The monomer–dimer gas on a three-dimensional net with coordination 6 and 7

The infinite net has sites A, B and C in each cell (r₁,r₂,r₃). The bonds are A–A(0,0,1), A–B, A–B(0,−1,0), A–B(0,0,−1), A–C(−1,−1,0), A–C(−1,0,−1), B–B(0,0,1), B–C, B–C(0,−1,0), C–C(0,0,1) and their translates, where a bare letter means cell 0. Dimers cover bonds, no two sharing a site, with activity z = 1. Bound the pressure p = lim (ln Z)/N per site.

Bounds are rounded outwards (lower ones down, upper ones up), and the gaps between them come from the printed numbers.

By Heilmann–Lieb the matching polynomial's roots are real, with squares x ≤ 4(7 − 1) = 24. So p is the mean of g(x) = ½ ln(1 + x), whose derivatives alternate in sign. By Godsil, ⟨xᵏ⟩ counts closed walks of length 2k on the tree of self-avoiding paths.

From A or B, the paths of 1, 2, … steps number 7, 40, 220, 1206, 6580, and the closed walks of 2, 4, … steps 7, 7² + 5×6 + 2×5 = 89, 7³ + 2×7×40 + 5×6² + 2×5² + 220 = 1353, then 22465 and 393311.
From C, the paths of 1, 2, … steps number 6, 34, 198, 1086, 5890, and the closed walks of 2, 4, … steps 6, 6² + 4×6 + 2×5 = 70, 6³ + 2×6×34 + 4×6² + 2×5² + 198 = 1016, then 16446 and 283848.
With two rings of 3 bonds per cell, the mean first departs from that on the tree of all non-reversing paths at k = 3: 3734/3 − 6×2/3 = 3722/3.

For k = 0, 1, …, the moments mₖ = ⟨xᵏ⟩ begin 1, 20/3, 248/3, 3722/3, 61376/3, 1070470/3, 19377494/3, 120057002. The means of (24 − x)xᵏ begin 52/3, 232/3, 2230/3, 27952/3, 402554/3, 6313786/3.

A Gauss, Radau or Lobatto rule replaces the spectrum by a few weighted nodes with the same moments up to order K, fixing none, one or both ends of x's range as nodes. The others are the roots of a polynomial that is orthogonal under the weight which vanishes at those ends. The rule integrates a Hermite interpolant of g, whose remainder has one sign, so rules with a node at 0 give lower bounds and the others upper bounds.
K = 1: Lobatto gives (13/18) g(0) + (5/18) g(24), so p ≥ 0.447.
   Gauss gives g(20/3), so p ≤ 1.019.
K = 2: Radau gives (43/93) g(0) + (50/93) g(62/5), so p ≥ 0.697.
   Radau gives (338/381) g(58/13) + (43/381) g(24) ≈ 0.753 + 0.182, so p ≤ 0.935.
K = 3: Lobatto gives (863/2230) g(0) + 0.5592 g(1115/116) + 0.05382 g(24) ≈ 0 + 0.660 + 0.087, so p ≥ 0.747.
   Gauss, from the roots of 172x² − 3103x + 6468, gives 0.6779 g(2.405) + 0.3221 g(15.64) ≈ 0.4153 + 0.4528, so p ≤ 0.869.
K = 4: Radau, from the roots of 1078x² − 25372x + 113997, gives 0.2979 g(0) + 0.49042 g(6.0463) + 0.21163 g(17.490) ≈ 0 + 0.4788 + 0.3087, so p ≥ 0.787.
   Radau, from the roots of 1726x² − 26004x + 41999, gives 0.6021 g(1.840) + 0.3704 g(13.23) + 0.02747 g(24) ≈ 0.3142 + 0.4918 + 0.0442, so p ≤ 0.851.
K = 5: Lobatto, from the roots of 377991x² − 7764892x + 29095279, gives 0.2647 g(0) + 0.4620 g(4.930) + 0.2588 g(15.61) + 0.01449 g(24) ≈ 0 + 0.411 + 0.364 + 0.023, so p ≥ 0.798.
   Gauss, from the roots of 305685x³ − 8872504x² + 62595301x − 63094866, gives 0.49182 g(1.2054) + 0.3596 g(9.193) + 0.1486 g(18.63) ≈ 0.1945 + 0.4174 + 0.2212, so p ≤ 0.834.

Gaps are relative to the last row's midpoint, p ≈ 0.818, and K = 9 is skipped.
K | p ≥ | p ≤ | gap/p
6 | 0.808 | 0.829 | 2.6%
7 | 0.811 | 0.823 | 1.5%
8 | 0.8146 | 0.8212 | 0.81%
10 | 0.8165 | 0.8190 | 0.31%
These rules and 10 exact moments took 2 s. The Mayer series begins 10/3 − 62/3 + 1861/9 − 7672/3 ≈ −2368, with growing terms. Over a range of z, K = 8 gives:
z | p ≥ | p ≤
1/4 | 0.40686 | 0.40702
1/2 | 0.5931 | 0.5946
1 | 0.8146 | 0.8212
2 | 1.062 | 1.084
4 | 1.327 | 1.375
10 | 1.691 | 1.793

The covered share of the sites is ρ = ⟨zx/(1 + zx)⟩. Its derivatives in x alternate too, and the rules without the top node are Padé approximants. These are the first few.
ρ ≤ 20z/(3 + 20z) ≤ 0.8696
ρ ≥ 100z/(15 + 186z) ≥ 0.4975
ρ ≤ (3440z + 19404z²)/(516 + 9309z + 19404z²) ≤ 0.7816
ρ ≥ (21560z + 240096z²)/(3234 + 76116z + 341991z²) ≥ 0.6210
K = 10 gives 0.688 ≤ ρ ≤ 0.700. The Bethe approximation, which ignores rings, gives p ≈ 0.8180, and that is not excluded by the bounds.